Raising a lower bound a few Pauli strings at a time: three Si–H σ bonds and one Si–Si σ bond of disilane

Disilane (H₆Si₂, SMILES [SiH3][SiH3], with its heavy atoms numbered from the left). Bond lengths in Å: Si1–Si2 2.31; Si1–H3, Si1–H4, Si1–H5 1.47. We keep 8 electrons in 8 delocalized RHF/6-31G* orbitals, named by their main parts, and freeze the other 26. Filled in the mean field: 1 = σ(Si1–H3) + σ(Si1–H4) + σ(Si1–H5) + σ(Si1–Si2), 2 = σ(Si1–H3) − σ(Si1–H4) + σ(Si1–H5), 3 = σ(Si1–H3) − σ(Si1–H5), 4 = σ(Si1–Si2). Empty: 5 = σ*(Si1–Si2), 6 = σ*(Si1–H3) − σ*(Si1–H4) + σ*(Si1–H5), 7 = σ*(Si1–H3) − σ*(Si1–H5), 8 = σ*(Si1–H3) + σ*(Si1–H4) + σ*(Si1–H5).

We keep only the states in which each of the orbital pairs (1, 8), (2, 6), (3, 7) and (4, 5) holds one up and one down electron. Each electron is then a qubit, which is 0 in the first orbital of its pair and 1 in the second. Qubits 1, 2, 3 and 4 are the pairs' up electrons, and 5, 6, 7 and 8 their down electrons. Leaving out states can only raise the energy, so a lower bound for these qubits is not one for the whole active space. In Pauli strings, with rounded coefficients in millihartree and without its constant or any very small terms, H is defined as the average of this sum and its image under the exchange of qubits 1 ↔ 5, 2 ↔ 6, 3 ↔ 7 and 4 ↔ 8:
−46 X1 − 816 Z1 − 551 Z2 − 551 Z3 + 6 X4 − 436 Z4 − 32 X1X2 + 28 X1Z2 − 43 Y1Y2 − 13 Z1X2 − 42 Z1Z2 − 32 X1X3 + 28 X1Z3 − 43 Y1Y3 − 13 Z1X3 − 42 Z1Z3 + 17 X1X4 + 2 X1Z4 − 6 Y1Y4 − 22 Z1X4 − 14 Z1Z4 + 48 X1X5 + 3 X1Z5 + 17 Z1Z5 + 64 X1X6 − 6 X1Z6 + 37 Z1X6 − 10 Z1Z6 + 64 X1X7 − 6 X1Z7 + 36 Z1X7 − 10 Z1Z7 + 24 X1X8 − 4 X1Z8 − 15 Z1X8 − 14 X2X3 + 13 X2Z3 + 13 Z2X3 − 12 Z2Z3 + 7 X2X4 + 9 X2Z4 + 8 Y2Y4 + 10 Z2X4 − 8 Z2Z4 + 70 X2X6 − 35 X2Z6 + 13 Z2Z6 + 35 X2X7 − 3 X2Z7 − 3 Z2X7 − 2 Z2Z7 − 7 X2Z8 + 3 Z2X8 + 2 Z2Z8 + 7 X3X4 + 9 X3Z4 + 8 Y3Y4 + 10 Z3X4 − 8 Z3Z4 + 70 X3X7 − 35 X3Z7 + 13 Z3Z7 − 7 X3Z8 + 3 Z3X8 + 2 Z3Z8 + 62 X4X8 + 4 X4Z8 + 10 Z4Z8

E₀ is the lowest eigenvalue of this H. Its energy is linear in the moments, the expectation values of Pauli strings. As H is real, we can take the state to be real, so that strings with an odd number of Y's have moment zero. We also average the state over the exchange, so that a string and its image have the same moment. Minimizing ⟨H⟩ over all values of the moments that meet a chosen set of necessary conditions is a semidefinite program, and gives a lower bound (the moment or sum-of-squares hierarchy, or bootstrap).

The conditions that we impose are:
- Box bounds: every moment is within ±1.
- The square O†O has ⟨O†O⟩ ≥ 0 for every real combination O of the operators in a chosen basis, so that their moment matrix ⟨A†B⟩ is positive semidefinite. The basis can hold 1 and any string on one or two qubits, times i if it has an odd number of Y's. Products follow from X² = Y² = Z² = 1, XY = iZ, YZ = iX and ZX = iY. A moment enters the program when it first appears in H or in a condition, so a larger basis can bring new unknowns. So we test a candidate on the known part of its matrix, leaving out the operators whose products with it are new moments.

This H is small enough to diagonalize, so we do that first. To make a trial state, we take the main kets of the exact lowest state, and optimize and round their amplitudes. This trial state, which we don't normalize, gives an upper bound. Its kets give the qubits in order, with Z = 1 on 0 and Z = −1 on 1.
ψ = 500|00000000⟩ − 33|00010001⟩ − 29|01000100⟩ − 29|00100010⟩ − 14|10001000⟩ − 12|01001000⟩ − 12|00101000⟩ − 12|10000100⟩ − 12|10000010⟩ − 9|00100100⟩ − 9|01000010⟩ + 6|01100000⟩ + 6|00000110⟩ − 4|10010000⟩ − 4|00011000⟩ − 4|10000001⟩ − 4|00001001⟩ + 2|00100000⟩ + 2|00000010⟩ + 2|01100110⟩ + 2|01010101⟩ + 2|00110011⟩ + |11001100⟩ + |01101100⟩ + |10101010⟩ + |01101010⟩ + |11000110⟩ + |10100110⟩ + |10011001⟩ + |01011001⟩ + |00111001⟩ + |10010011⟩
Its energy is U ≈ −2462.828, and its correlation energy, counted from its first ket, is 17.8. By the gap we mean U minus the lower bound, and by a gain or loss a rise or fall of the lower bound. We also use E₀ to judge our progress and decide when to stop.

We start with these operators in the basis:
Basis: 1, X1, Z1, Z2, Z3, Z4, X5, Z5, Z6, Z7, Z8, X1X2, Y1Y2, Z1Z2, X1X3, Y1Y3, Z1Z3, X1X5, X1X6, Z1X6, X1X7, Z1X7, X2X5, X2Z5, X2X6, X2Z6, Z2X6, X2X7, X3X5, X3Z5, X3X6, X3X7, X3Z7, Z3X7, X4X8, X5X6, Y5Y6, Z5Z6, X5X7, Y5Y7, Z5Z7
The bound is then −2652.1.

At each step we look for single operators or small groups that would rule out the current minimizer, and shortlist them, mainly by cheap estimates that use ψ. We try each candidate by solving again, and keep the one that raises the bound most per operator. Those that we show or work through are picked afterwards: the winner, and a sample that favours large gains and violations. Choices are made before rounding, and ties or very near ties are broken arbitrarily. Gains, losses and computed bounds follow from the rounded gaps, so a very small gain or loss shows as zero. Moments, matrix entries, weights and other diagnostics are each rounded from unrounded values, so they can disagree in the last digits, or show as zero when small. Numbers are computed in floating point unless they are called proved. Proved bounds are rounded outwards, and the windows between them come from the printed numbers, as do percentages. By the minimizer we mean the optimal moments, taken near their analytic centre if they aren't unique.

The dual solution is a certificate: it writes ⟨H⟩ as the bound plus nonnegative terms, such as weighted squares. A term's slack is its value in ψ, so the slacks add up to the gap and show where the bound, or ψ, falls short. In a tight certificate, an operator's square can therefore have a large weight only if the operator nearly annihilates ψ. A certificate's split into squares isn't unique, so squares that we quote in different places can come from different splits.

Step 1. The gap is 189.3. We try 29 candidates, and show 10.
(a) The minimizer has ⟨Z1X8⟩ = 1 (0.00 in ψ; coefficient −15 in ⟨H⟩, counting every term with this moment), ⟨X4Z8⟩ = −1 (0.00 in ψ; coefficient 4 in ⟨H⟩) and ⟨Z1Z4⟩ = 0.99. For O = X4 − Z5 + Z8,
⟨O†O⟩ = 3 − 2⟨Z1X8⟩ + 2⟨X4Z8⟩ − 2⟨Z1Z4⟩ = 3.00 − 2.00 − 2.00 − 1.98 = −2.98, against 1.0 in ψ.
Adding X4 would bring in 29 new moments, and constrain ⟨X1X8⟩, ⟨Z1X4⟩, ⟨X1X4⟩, ⟨Z1X8⟩ and 6 more, whose box-bound terms have slack 24 + 22 + 17 + 15 + 36 = 114. It gains 85.1.
(b) For O = Z1 − Z4 − X8,
⟨O†O⟩ = 3 − 2⟨Z1Z4⟩ − 2⟨Z1X8⟩ + 2⟨X4Z8⟩ = 3.00 − 1.98 − 2.00 − 2.00 = −2.98, against 1.0 in ψ.
Adding X8 would bring in 29 new moments, and constrain ⟨X1X8⟩, ⟨Z1X4⟩, ⟨X1X4⟩, ⟨Z1X8⟩ and 6 more, whose box-bound terms have slack 24 + 22 + 17 + 15 + 36 = 114. It gains 85.1.
Gains from other candidates: iZ1Y4 and iZ2Y4 → 37.2; X1X8 → 42.3; X2X4 → 40.8; X2X8 → 65.9; Z2X8 → 26.0; Z3X4 → 35.5; X5X8 → 38.7; Z6X8 → 35.5.
We keep X4. The new certificate has X4 in the square of X4 + 0.81 X5 − 0.74 Z1 + 0.58 X1 + …, with weight 15, and its cross terms with X4 supply all of the coefficient −22 of ⟨Z1X4⟩ in ⟨H⟩.

In tables, O combines the new operators, and perhaps some already in the basis, so that its square has a negative average at the minimizer.

Step 2. The gap is 104.2. We try 29 candidates, and show 8.
The off-diagonal moments that lower the minimizer's energy most, relative to ψ, are ⟨X1X8⟩ = −0.80 (−0.01 in ψ; coefficient 24 in ⟨H⟩), ⟨X3Z4⟩ = −1 (0.01 in ψ; coefficient 9 in ⟨H⟩), ⟨X2Z4⟩ = −1 (0.00 in ψ; coefficient 9 in ⟨H⟩) and ⟨X1X4⟩ = −0.54 (−0.01 in ψ; coefficient 17 in ⟨H⟩).
The minimizer has ⟨X3Z4⟩ = −1 (0.01 in ψ; coefficient 9 in ⟨H⟩), ⟨X2Z8⟩ = 1 (0.00 in ψ; coefficient −7 in ⟨H⟩), ⟨Z1X3⟩ = −0.02, ⟨Z1Z4⟩ = 0.99, ⟨Z1X6⟩ = 0.00 and ⟨X2X7⟩ = −0.03. For O = Z4X6 − 0.6 Z1X6 + 0.6 X3X6 − 0.6,
⟨O†O⟩ = 2.08 − 1.2⟨Z1Z4⟩ + 1.2⟨X3Z4⟩ − 1.2⟨X2Z8⟩ − 0.72⟨Z1X3⟩ + 0.72⟨Z1X6⟩ − 0.72⟨X2X7⟩ = 2.08 (diagonal) − 3.55 (cross terms) = −1.47, against 0.93 in ψ.
Adding Z4X6 would bring in 24 new moments, and constrain ⟨X3Z4⟩, ⟨X2Z4⟩ and ⟨X2Z8⟩, whose box-bound terms have slack 9 + 9 + 7 = 25. It gains 22.0.
Other candidates:
add | O | ⟨O†O⟩ | in ψ | gain
X2 | X2 + Z4 − Z8 | −3.0 | 1.0 | 25.3
X3 | X3 + Z4 − Z8 | −3.0 | 1.0 | 25.3
X1Z4 | X1Z4 − 0.6 X1 + 0.6 X1X3 − 0.6 X1X6 | −1.5 | 0.92 | 33.6
Z1Z8 | Z1Z8 − 0.6 Z1Z2 + 0.6 Z1X6 + 0.6 Z1X7 | −1.5 | 0.93 | 16.2
X3X4, Y3Y4 | X3X4 + Y3Y4 + 1 | −3.0 | 1.0 | 37.6
Z4X5 | Z4X5 − 0.6 X5 + 0.6 X3X5 − 0.6 X5X6 | −1.5 | 0.92 | 40.0
iX6Y8 | Z6 − Z8 − iX6Y8 | −3.0 | 1.0 | 14.8
We keep Z4X5. To see why Z4X5 and X5 go together, note that Z4X5|00000000⟩ = X5|00000000⟩. So this ket of ψ is annihilated by Z4X5 − X5. Its square averages to 0.018 in ψ, against 1.0 for Z4X5 alone. The new certificate has Z4X5 in the square of X5 − 0.98 Z4X5 + 0.23 Z5 − 0.07 X3X5 + …, with weight 66, and its cross terms with Z4X5 supply all of the coefficient 9 of ⟨X3Z4⟩ in ⟨H⟩.

Step 3. The gap is 64.2. We try 29 candidates, and show 10.
Terms with most slack, taking at most one from each block: the square of X4 + 0.89 X1 + 0.82 X5 − 0.67 Z1 + … with weight 10 has 18; 8.0(1 + ⟨Y3Y4⟩) has 8; 8.0(1 + ⟨Y2Y4⟩) has 8.
(a) The minimizer has ⟨Y3Y4⟩ = −1 (0.00 in ψ; coefficient 8 in ⟨H⟩), ⟨Y1Y4⟩ = 1 (0.02 in ψ; coefficient −6 in ⟨H⟩) and ⟨Y1Y3⟩ = 0.00. For O = Y7Y8 − 0.7 Y5Y7 + 0.7,
⟨O†O⟩ = 1.98 − 1.4⟨Y1Y4⟩ + 1.4⟨Y3Y4⟩ − 0.98⟨Y1Y3⟩ = 1.98 − 1.40 − 1.40 + 0.00 = −0.82, against 2.0 in ψ.
Adding Y7Y8 would bring in 30 new moments, and constrain ⟨Y3Y4⟩ and ⟨Y1Y4⟩, whose box-bound terms have slack 8 + 6 = 14. It gains 13.1.
(b) The minimizer has ⟨X2X4⟩ = −1 (0.00 in ψ; coefficient 7 in ⟨H⟩), ⟨X3X4⟩ = −1 (0.00 in ψ; coefficient 7 in ⟨H⟩), ⟨X1X4⟩ = −0.93 (−0.01 in ψ; coefficient 17 in ⟨H⟩), ⟨X1X2⟩ = 0.01, ⟨X1X3⟩ = 0.01 and ⟨X2X3⟩ = 0.09. For O = X5X8 + 0.6 X5X6 + 0.6 X5X7 + 0.6,
⟨O†O⟩ = 2.08 + 1.2⟨X2X4⟩ + 1.2⟨X3X4⟩ + 1.2⟨X1X4⟩ + 0.72⟨X2X3⟩ + 0.72⟨X1X2⟩ + 0.72⟨X1X3⟩ = 2.08 (diagonal) − 3.44 (cross terms) = −1.36, against 2.1 in ψ.
Adding X5X8 would bring in 26 new moments, and constrain ⟨X2X4⟩ and ⟨X3X4⟩, whose box-bound terms have slack 7 + 7 = 14. It gains 24.8.
Gains from other candidates: X3 → 9.2; X1X4 → 24.7; Y1Y4 → 21.4; iY2X4 → 14.8; iX3Y4 → 14.8; iY5X8 → 16.9; Y5Y8 → 21.3; iY7X8 → 14.8.
We keep X5X8.

Step 4. The gap is 39.4. We try 30 candidates, and show 6.
Terms with most slack: 8.0(1 + ⟨Y3Y4⟩) has 8; 8.0(1 + ⟨Y2Y4⟩) has 8.
Off the diagonal, the energy is lowered most by ⟨Y2Y4⟩ = −1 (0.00 in ψ; coefficient 8 in ⟨H⟩), ⟨Y3Y4⟩ = −1 (0.00 in ψ; coefficient 8 in ⟨H⟩), ⟨Y1Y4⟩ = 1 (0.02 in ψ; coefficient −6 in ⟨H⟩) and ⟨X1X8⟩ = −0.16 (−0.01 in ψ; coefficient 24 in ⟨H⟩).
The minimizer has ⟨Y3Y4⟩ = −1 (0.00 in ψ; coefficient 8 in ⟨H⟩), ⟨Y2Y4⟩ = −1 (0.00 in ψ; coefficient 8 in ⟨H⟩), ⟨Y1Y4⟩ = 1 (0.02 in ψ; coefficient −6 in ⟨H⟩), ⟨Y1Y2⟩ = 0.00, ⟨Y1Y3⟩ = 0.00 and ⟨Y2Y3⟩ = −0.09. For O = Y1Y4 + 0.6 Y1Y2 + 0.6 Y1Y3 − 0.6,
⟨O†O⟩ = 2.08 + 1.2⟨Y2Y4⟩ + 1.2⟨Y3Y4⟩ − 1.2⟨Y1Y4⟩ + 0.72⟨Y2Y3⟩ − 0.72⟨Y1Y2⟩ − 0.72⟨Y1Y3⟩ = 2.08 (diagonal) − 3.66 (cross terms) = −1.58, against 2.0 in ψ.
Adding Y1Y4 would bring in 26 new moments, and constrain ⟨Y2Y4⟩, ⟨Y3Y4⟩ and ⟨Y1Y4⟩, whose box-bound terms have slack 8.0 + 8.0 + 5.9 = 21.9. It gains 21.0.
Other candidates:
add | O | ⟨O†O⟩ | in ψ | gain
iY2X4 | Z4 − 0.7 Z2 − 0.7 iY2X4 | −0.90 | 0.61 | 8.4
Y2Y7 | X2X7 + Z3X7 − 0.9 Z1X7 + 0.9 Y2Y7 | −0.29 | 0.072 | 3.4
iY5X8 | Z8 + iY5X8 − 0.6 Z4 + 0.6 X5X8 | −1.7 | 0.30 | 7.6
Y5Y8 | Y5Y8 + 0.6 Y5Y6 + 0.6 Y5Y7 − 0.6 | −1.6 | 2.0 | 23.1
iY7X8 | Z8 − 0.7 Z7 − 0.7 iY7X8 | −0.90 | 0.61 | 8.4
We keep Y5Y8. Note that Y5Y8|00000000⟩ = −X5X8|00000000⟩. So this ket of ψ is annihilated by Y5Y8 + X5X8. Its square averages to 0.026 in ψ, against 1.0 for Y5Y8 alone. The new certificate has Y5Y8 in the square of Y5Y8 + 0.99 X5X8 + 0.75 Z5 + 0.48 Y5Y7 + …, with weight 8.3, and its cross terms with Y5Y8 supply all of the coefficient 8 of ⟨Y3Y4⟩ in ⟨H⟩.

If a square averages to −v at the minimizer, forcing it up to zero should raise the bound by about kv²/2, where k is its stiffness. A new operator often gains more than that, since it allows other squares too. One extra solve gives the stiffness of every square: 1/k = gᵀ(∇²Φ)⁻¹g, where g is the gradient of that average with respect to the independent moments, and Φ = −μ Σ log det is the interior-point solver's barrier, summed over the blocks and scalar inequalities, at the central path's point with μ = gap/200. These estimates can be a poor guide, so we leave them out at steps where box bounds account for much of the gap, and out of a step's table, or its set of worked examples, if that has an estimate far above the gap.

Step 5. The gap is 16.29. We try 29 candidates, and show 11.
(a) The minimizer has ⟨X2Z3Z6X7⟩ = 0.92 (−0.03 in ψ; coefficient 0 in ⟨H⟩), ⟨Z3⟩ = 0.99 and ⟨Z2X3X6⟩ = 0.00. For O = Z3X7 − 0.7 X7 − 0.7 X2Z6,
⟨O†O⟩ = 1.98 − 1.4⟨Z3⟩ − 1.4⟨X2Z3Z6X7⟩ + 0.98⟨Z2X3X6⟩ = 1.98 − 1.39 − 1.29 + 0.00 = −0.70, against 0.60 in ψ.
Adding X7 would bring in 12 new moments, and give the enlarged matrix the lowest eigenvalue −0.67, whose eigenvector's square has stiffness 1.0, which suggests a gain of 0.22. It gains 3.43.
(b) The minimizer has ⟨X1X4X5⟩ = 0.49 (0.00 in ψ; coefficient 0 in ⟨H⟩), ⟨X2X4X6⟩ = −0.31 (0.00 in ψ; coefficient 0 in ⟨H⟩), ⟨Z4Z8⟩ = 1.00 and ⟨X1X2X5X6⟩ = 0.13. For O = X4 + 0.9 iY4Z8 − 0.5 X1X5 + 0.3 X2X6,
⟨O†O⟩ = 2.15 − 1.8⟨Z4Z8⟩ − ⟨X1X4X5⟩ + 0.6⟨X2X4X6⟩ − 0.3⟨X1X2X5X6⟩ = 2.15 − 1.80 − 0.49 − 0.19 − 0.04 = −0.37, against 0.35 in ψ.
Adding iY4Z8 would bring in the new moments ⟨X1Y4Y8⟩, ⟨X1Z4X8⟩ and ⟨Y1X4Y8⟩, and give eigenvalue −0.34 and stiffness 36, so we expect 2.1. It gains 4.80.
Gains from other candidates: iY4 → 4.26; X6 → 3.44; iZ1Y4 → 4.40; iX1Y5 → 1.36; Z1Z5 → 1.01; Y2Y7 → 3.53; Z3Z5 → 0.68; Y3Y6 → 3.53; X5Z8 → 3.33.
We keep iY4Z8. Note that iY4Z8|00000000⟩ = −X4|00000000⟩. So this ket of ψ is annihilated by iY4Z8 + X4. Its square averages to 0.001 in ψ, against 1.0 for iY4Z8 alone. The new certificate has iY4Z8 in the square of X4 + 0.99 iY4Z8 − 0.38 Z1 − 0.36 Z5 + …, with weight 28.

Step 6. The gap is 11.49. We try 30 candidates, and show 8.
Terms with most slack: the square of X5 − 0.95 Z4X5 + 0.69 Z5 − 0.91 + … with weight 38 has 2.4.
Off the diagonal, the energy is lowered most by ⟨Z2X3⟩ = −0.19 (0.01 in ψ; coefficient 13 in ⟨H⟩), ⟨X4X8⟩ = −0.17 (−0.13 in ψ; coefficient 62 in ⟨H⟩), ⟨X2Z3⟩ = −0.19 (0.00 in ψ; coefficient 13 in ⟨H⟩) and ⟨X1X8⟩ = −0.11 (−0.01 in ψ; coefficient 24 in ⟨H⟩).
add | lowest eigenvector of the enlarged matrix | eigenvalue −v | eigenvector's square in ψ | k | kv²/2 | gain
X2 | 0.6 X2 − 0.4 X2Z6 − 0.4 X2Z5 + 0.3 Z1X7 + … | −0.61 | 0.44 | 0.89 | 0.17 | 2.77
X6 | 0.6 X6 − 0.4 Z1X6 − 0.4 Z2X6 + 0.3 X3Z5 + … | −0.64 | 0.44 | 0.85 | 0.17 | 2.76
X7 | 0.6 X7 − 0.4 Z1X7 − 0.4 Z3X7 + 0.3 X2Z5 + … | −0.64 | 0.44 | 0.85 | 0.17 | 2.75
Z1Z5 | 0.8 Z1Z5 − 0.4 X2X7 − 0.4 X3X6 + 0.09 X1 + … | −0.71 | 0.39 | 0.52 | 0.13 | 0.76
Y2Y7 | 0.5 X2X7 + 0.5 Y2Y7 + 0.4 X2Z6 + 0.4 Z3X7 + … | −0.11 | 0.022 | 1200 | 7.3 | 2.93
Y3Y5 | 0.5 X3X5 + 0.5 Y3Y5 + 0.4 X5X7 + 0.4 Y5Y7 + … | −0.080 | 0.0079 | 350 | 1.1 | 1.52
iZ4Y6, iY6Z8 | 0.7 Z6 + 0.5 iY6Z8 − 0.5 iZ4Y6 − 0.09 Z2 + … | −0.079 | 0.0070 | 160 | 0.50 | 0.63
Z5X7 | 0.6 Z5X7 − 0.4 Z3X7 − 0.4 Z1X7 + 0.3 X2Z5 + … | −0.57 | 0.51 | 0.62 | 0.10 | 2.24
We keep Y2Y7. Note that Y2Y7|00000000⟩ = −X2X7|00000000⟩. So this ket of ψ is annihilated by Y2Y7 + X2X7. Its square averages to 0.032 in ψ, against 1.0 for Y2Y7 alone. The new certificate has Y2Y7 in the square of X2X7 + 0.98 Y2Y7 − 0.58 Z1X7 − 0.58 X2Z5 + …, with weight 10.

Step 7. The gap is 8.56. We try 29 candidates, and show 7.
Off the diagonal, the energy is lowered most by ⟨X4X8⟩ = −0.17 (−0.13 in ψ; coefficient 62 in ⟨H⟩), ⟨X1X8⟩ = −0.11 (−0.01 in ψ; coefficient 24 in ⟨H⟩), ⟨X1Z2⟩ = −0.07 (0.00 in ψ; coefficient 28 in ⟨H⟩) and ⟨X1Z3⟩ = −0.07 (0.00 in ψ; coefficient 28 in ⟨H⟩).
add | eigenvector | −v | in ψ | k | kv²/2 | gain
iY1 | 0.7 X1 + 0.5 iY1 + 0.2 X2X6 + 0.2 X3X7 + … | −0.32 | 0.33 | 6.9 | 0.35 | 3.13
iY5 | 0.6 iY5 + 0.4 X5 + 0.4 Z4X5 + 0.2 X2X6 + … | −0.40 | 0.38 | 5.0 | 0.40 | 3.82
iY1Z4 | 0.7 X1 + 0.5 iY1Z4 + 0.2 X2X6 + 0.2 X3X7 + … | −0.30 | 0.34 | 6.5 | 0.29 | 2.23
X1Z5 | 0.7 X1 − 0.5 X1Z5 + 0.2 X2X6 + 0.2 X3X7 + … | −0.29 | 0.28 | 7.7 | 0.32 | 0.99
iX1Y7 | 0.6 X1X7 + 0.6 iX1Y7 + 0.3 X3Z7 − 0.2 X3Z5 + … | −0.33 | 0.19 | 5.6 | 0.30 | 1.08
iZ4Y5 | 0.6 iZ4Y5 + 0.4 Z4X5 + 0.4 X5 + 0.2 X3X7 + … | −0.39 | 0.36 | 5.2 | 0.40 | 3.43
iX4Y8 | 0.7 X4X8 + 0.5 iX4Y8 + 0.2 Z8 − 0.1 X1X5 + … | −0.48 | 0.35 | 0.67 | 0.08 | 0.49
We keep iY5. Note that iY5|00000000⟩ = −X5|00000000⟩. So this ket of ψ is annihilated by iY5 + X5. Its square averages to 0.008 in ψ, against 1.0 for iY5 alone. The new certificate has iY5 in the square of X5 + 0.93 iY5 + 0.33 Z5 − 0.33 + …, with weight 159.

Step 8. The gap is 4.74. We try 29 candidates, and show 9.
Terms with most slack: the square of X5 + 0.9 Z5 − 0.54 Z4X5 − 0.84 + … with weight 90 has 1.3.
Off the diagonal, the energy is lowered most by ⟨X4X8⟩ = −0.164 (−0.131 in ψ; coefficient 62 in ⟨H⟩), ⟨X3X7⟩ = −0.133 (−0.116 in ψ; coefficient 70 in ⟨H⟩) and ⟨X2X6⟩ = −0.133 (−0.116 in ψ; coefficient 70 in ⟨H⟩).
add | eigenvector | −v | in ψ | k | kv²/2 | gain
iY1 | 0.5 X1 + 0.5 iY1 − 0.4 X5X8 − 0.4 Y5Y8 + … | −0.025 | 0.012 | 90 | 0.03 | 0.09
X7 | 0.6 X7 − 0.3 Z4 − 0.3 Z1X7 + 0.3 X3Z5 + … | −0.13 | 0.025 | 22 | 0.19 | 0.72
X1Z4 | 0.5 X1Z4 − 0.5 X1 + 0.4 X1X2 + 0.4 X1X3 + … | −0.075 | 0.019 | 630 | 1.8 | 1.59
iX2Y7 | 0.6 iX2Y7 − 0.4 Y2Y7 + 0.4 X2X7 + 0.4 X3X6 + … | −0.28 | 0.36 | 0.81 | 0.03 | 0.29
iY3Z4, iY3Z8 | 0.7 Z3 + 0.5 iY3Z4 − 0.5 iY3Z8 − 0.07 Z4 + … | −0.086 | 0.0034 | 140 | 0.52 | 0.45
Y3Y7 | 0.5 X3X7 + 0.5 Y3Y7 − 0.2 Z3 + 0.6 + … | −0.080 | 0.010 | 51 | 0.16 | 0.40
iX4Y8 | 0.7 X4X8 + 0.5 iX4Y8 + 0.1 Z8 + 0.1 Z3X7 + … | −0.46 | 0.39 | 1.4 | 0.15 | 0.45
iY4X8 | 0.7 X4X8 + 0.5 iY4X8 + 0.1 Z3X7 + 0.1 Z2X6 + … | −0.46 | 0.38 | 1.5 | 0.16 | 0.50
X5Z8 | 0.6 X5Z8 + 0.3 X5X6 + 0.3 X5X7 + 0.3 Y5Y6 + … | −0.10 | 0.027 | 430 | 2.2 | 1.68
We keep X5Z8. The new certificate has X5Z8 in the square of iY5 + 0.94 X5 − 0.58 Z5 + 0.25 X5Z8 + …, with weight 81.

Step 9. The gap is 3.06. We try 29 candidates, and show 10.
(a) The minimizer has ⟨X3X4X7X8⟩ = 0.50 (0.02 in ψ; coefficient 0 in ⟨H⟩), ⟨X2X3X6X7⟩ = −0.34 (0.02 in ψ; coefficient 0 in ⟨H⟩), ⟨X2X4X6X8⟩ = 0.50 (0.02 in ψ; coefficient 0 in ⟨H⟩) and ⟨Z3⟩ = 0.99. For O = X3X7 + 0.8 iX3Y7 − 0.6 X4X8 + 0.5 X2X6,
⟨O†O⟩ = 2.25 − 1.6⟨Z3⟩ − 1.2⟨X3X4X7X8⟩ + ⟨X2X3X6X7⟩ − 0.6⟨X2X4X6X8⟩ = 2.25 − 1.58 − 0.60 − 0.34 − 0.30 = −0.57, against 0.65 in ψ.
Adding iX3Y7 would bring in 5 new moments, and give eigenvalue −0.31 and stiffness 0.90, so we expect 0.04. It gains 0.78.
(b) The minimizer has ⟨Z2⟩ = 0.99. For O = X2X6 + 0.9 iY2X6 − 0.4 X4X8,
⟨O†O⟩ = 1.97 − 1.8⟨Z2⟩ − 0.8⟨X2X4X6X8⟩ = 1.97 − 1.78 − 0.40 = −0.21, against 0.17 in ψ.
Adding iY2X6 would bring in 5 new moments, and give eigenvalue −0.31 and stiffness 0.90, so we expect 0.04. It gains 0.78.
Gains from other candidates: X3 → 0.39; iY6, iY3X5 and Z4X6 → 1.22; X7 → 0.48; X2Z3 → 0.46; iX2Y6 → 0.75; Z3Z7 → 0.22; iX4Y8 → 0.13; iY4X8 → 0.19.
We keep iX3Y7. The new certificate has iX3Y7 in the square of X3X7 + 0.98 iX3Y7 + 0.51 Z6 − 0.5 Z2 + …, with weight 114.

Step 10. The gap is 2.277. We try 30 candidates, and show 8.
Off the diagonal, the energy is lowered most by ⟨X2X6⟩ = −0.131 (−0.116 in ψ; coefficient 70 in ⟨H⟩), ⟨X1X7⟩ = −0.058 (−0.048 in ψ; coefficient 64 in ⟨H⟩) and ⟨X1X8⟩ = −0.039 (−0.014 in ψ; coefficient 24 in ⟨H⟩).
add | eigenvector | −v | in ψ | k | kv²/2 | gain
iY6 | 0.7 iY6 + 0.4 Z2X6 + 0.4 Z1X6 + 0.2 X2Z6 + … | −0.20 | 0.17 | 1.4 | 0.028 | 0.376
X8, iZ6Y8 | 0.6 X8 + 0.5 iZ6Y8 + 0.5 Z4X5 + 0.3 iY5 + … | −0.028 | 0.010 | 160 | 0.063 | 0.371
Y2Y5 | 0.5 X2X5 + 0.5 X5X6 + 0.5 Y2Y5 + 0.5 Y5Y6 + … | −0.054 | 0.0039 | 84 | 0.12 | 0.269
iY2X6 | 0.7 X2X6 + 0.5 iY2X6 − 0.5 X4X8 + 0.1 X1X5 + … | −0.35 | 0.32 | 0.43 | 0.026 | 0.467
Z2Z6 | 0.6 Z2Z6 − 0.4 Z5 − 0.4 Z1 − 0.4 + … | −0.019 | 0.0078 | 460 | 0.083 | 0.196
Z2X7 | 0.6 Z2X7 − 0.3 Z3X7 − 0.3 Z1X7 + 0.3 Z1Z2 + … | −0.10 | 0.044 | 11 | 0.055 | 0.430
iX4Y8 | 0.7 X4X8 + 0.5 iX4Y8 − 0.4 X2X6 − 0.2 X1X5 + … | −0.43 | 0.31 | 0.37 | 0.034 | 0.129
iY4X8 | 0.7 X4X8 + 0.5 iY4X8 − 0.4 X2X6 − 0.2 X1X5 + … | −0.43 | 0.31 | 0.37 | 0.034 | 0.181
We keep iY2X6.

Steps 11 to 24, showing only what we keep:
step | gap | add | O | ⟨O†O⟩ | in ψ | gain
11 | 1.810 | Z3X6 | Z1X6 − Z3X6 − 0.6 Z1Z3 − 0.2 X3X5 + 0.6 | −0.072 | 0.086 | 0.334
12 | 1.476 | X1X8 | Z8 − 0.3 X5X8 − 0.25 Y5Y8 − 0.15 X4X8 − 0.06 X1X8 − 1 | −0.0024 | 0.0038 | 0.326
13 | 1.150 | X3Z6 | X3Z5 − X3Z6 − 0.6 Z5Z6 − 0.2 X1X6 + 0.6 | −0.086 | 0.087 | 0.266
14 | 0.884 | X6X7 | (no short one found with round coefficients and a sizeable violation) | – | – | 0.206
15 | 0.678 | iX4Y5 | (no short one found with round coefficients and a sizeable violation) | – | – | 0.118
16 | 0.560 | iX4Y8 | X4X8 + 0.8 iX4Y8 − 0.4 X2X7 − 0.4 X3X6 | −0.50 | 0.38 | 0.102
17 | 0.458 | iY5X8 | iY5X8 − Y5Y8 − 0.8 X2Z5 + 0.8 X2Z6 + 0.2 Z3X7 | −0.15 | 0.075 | 0.065
18 | 0.393 | X2X3 | X5 + iY5 − 0.2 X2X3 | −0.040 | 0.048 | 0.060
19 | 0.333 | X8, iY8 | X8 + 0.98 iY8 + 0.56 Z4X5 − 0.54 X5Z8 + 0.12 X4 + 0.02 X2X7 | −0.00066 | 0.00092 | 0.086
20 | 0.247 | iY2X5 | X2X5 + iY2X5 − 0.8 Z1X6 + 0.8 Z2X6 − 0.1 X2Z5 + 0.1 X5X6 | −0.019 | 0.012 | 0.026
21 | 0.221 | iY3X5 | X3X5 + iY3X5 − 0.7 Z1X7 + 0.7 Z3X7 − 0.1 X3Z5 + 0.1 X5X7 | −0.012 | 0.011 | 0.023
22 | 0.198 | iX5Y8 | X5X8 + iX5Y8 − 0.13 iX4Y5 − 0.05 X6X7 − 0.03 Z3X6 | −0.0021 | 0.0042 | 0.017
23 | 0.181 | iY5X6 | iY5X6 + 0.76 X3Z7 − 0.74 X3Z5 + 0.6 X5X6 − 0.4 Y5Y6 − 0.1 Z3X7 | −0.0091 | 0.013 | 0.019
24 | 0.162 | X7 | X7 − Z1X7 + 0.9 X5 − 0.9 X5Z8 | −0.058 | 0.023 | 0.015

With 25 operators added, the bound is −2462.975 and the gap is 0.147. We stop here, because little is left to gain in this way.

The sum-of-squares certificate for the conditions that we chose, rounded to rational numbers and verified in exact arithmetic, proves E₀ ≥ −2462.976. These are some of its main squares:
weight | operator | slack
242 | iY5 + X5 + 0.17 Z6 − 0.11 Z5Z6 + … | 0.020
141 | X3X7 + 0.99 iX3Y7 − 0.06 X3Z7 + 0.1 + … | 0.015
125 | X8 + 0.99 iY8 + 0.16 X4 − 0.09 Z8 + … | 0.013
120 | Z5 + 0.16 Y5Y8 + 0.15 Y5Y7 − 1.24 + … | 0.013
107 | Z6 − 0.14 X2X6 − 0.1 Z1X6 − 1.17 + … | 0.021
95 | X2X6 + 0.98 iY2X6 + 0.15 X5X6 + 0.11 Z3 + … | 0.016

With the trial state, we have proved −2462.976 ≤ E₀ ≤ −2462.827, a window of 0.149, or 0.84% of ψ's correlation energy. Our earlier diagonalization gave E₀ ≈ −2462.911, so the lower bound is off by 0.065 and the upper by 0.084.